Particular solutions in a convex hexagon

The vertices are A(0, 0), B(8, 0), C(8, 2), D(6, 3), E(1, 3) and F(0, 1), anticlockwise. Enclose the lowest eigenvalues of the continuum −∇² with hard walls.

Bounds are rounded outwards (lower ones down, upper ones up), and the relative error ε is rounded up.

In polar coordinates about a corner, with θ = 0 on the next side and continuous across the polygon, write [ν] = J_ν(1.14r) sin νθ. If ν is a multiple of 180°/angle, this vanishes on both adjacent sides. The sum u of the terms below solves −∇²u = 1.14²u exactly, and is fitted to be small on the walls. Every fit starts from an accurate finite-element estimate of the level.

corner | angle | terms | r, θ at (4, 1.5) | value there
A | 90° | −0.12[2] + 0.16[4] | 4.272, 20.6° | 0.0535
B | 90° | 0.37[2] | 4.272, 69.4° | 0.0223
C | 116.57° | 0.51[1.544] − 0.07[3.088] | 4.031, 33.7° | −0.0351
D | 153.43° | 0.91[1.173] + 0.56[2.346] + 0.34[3.519] | 2.500, 36.9° | 0.5626
E | 116.57° | 0.97[1.544] − 0.35[3.088] | 3.354, 90.0° | 0.3118
F | 153.43° | 0.18[1.173] − 0.49[2.346] − 0.02[3.519] | 4.031, 97.1° | 0.0830

side | u at its midpoint, corner by corner | proved bound on its size along the side
AB | −0.098 + 0.116 + 0.001 − 0.035 = −0.016 | 0.023
BC | −0.026 + 0.009 − 0.021 + 0.056 = 0.018 | 0.021
CD | −0.0330 + 0.1241 − 0.0395 − 0.0436 = 0.0080 | 0.015
DE | 0.0241 − 0.0928 − 0.0577 + 0.1184 = −0.0080 | 0.015
EF | −0.0318 + 0.0204 + 0.0814 − 0.0613 = 0.0087 | 0.013
FA | 0.0080 + 0.1219 − 0.1514 + 0.0317 = 0.0102 | 0.011

On the disc of radius 1.5 about (4, 1.5), the angular mean of u is 0.998 J₀(1.14r), whose square integrates to 0.998²π×1.5²(J₀² + J₁²), with J₀ = 0.392 and J₁ = 0.578 at the rim. So ‖u‖ ≥ 1.85. Then ε = (wall maximum)√area/‖u‖ ≤ 0.023√22/1.85 ≤ 0.059, and Moler–Payne puts a level between 1.14²/(1 ± ε), in [1.22, 1.39]. It is λ₁, since finite elements prove λ₂ ≥ 1.84. Longer sums, with the wavenumber refitted, give:

terms | relative error ε | lower | upper | time
16 | 0.046 | 1.23 | 1.36 | 0.3 s
24 | 0.0038 | 1.2867 | 1.2966 | 0.5 s
32 | 0.00041 | 1.2911 | 1.2922 | 0.4 s
40 | 4.1×10⁻⁵ | 1.29160 | 1.29171 | 0.6 s
48 | 1.1×10⁻⁵ | 1.291640 | 1.291669 | 0.7 s

With one corner left out and all 32 terms placed at the others, ε is 0.031 without D (ν = 1.173), 0.012 without E (ν = 1.544), 0.0086 without F (ν = 1.173), 0.0071 without C (ν = 1.544), 0.00051 without B (ν = 2) and 8.6×10⁻⁵ without A (ν = 2).

Higher levels are enclosed in the same way, and numbered by finite-element bounds on their neighbours.

level | the one before ≤ | the next ≥ | ε, 48 terms | enclosure
2 | 1.30 | 2.72 | 3.3×10⁻⁵ | 1.85939 to 1.85952
3 | 1.86 | 3.85 | 4.8×10⁻⁵ | 2.75178 to 2.75205
4 | 2.76 | 4.52 | 0.00013 | 3.9105 to 3.9116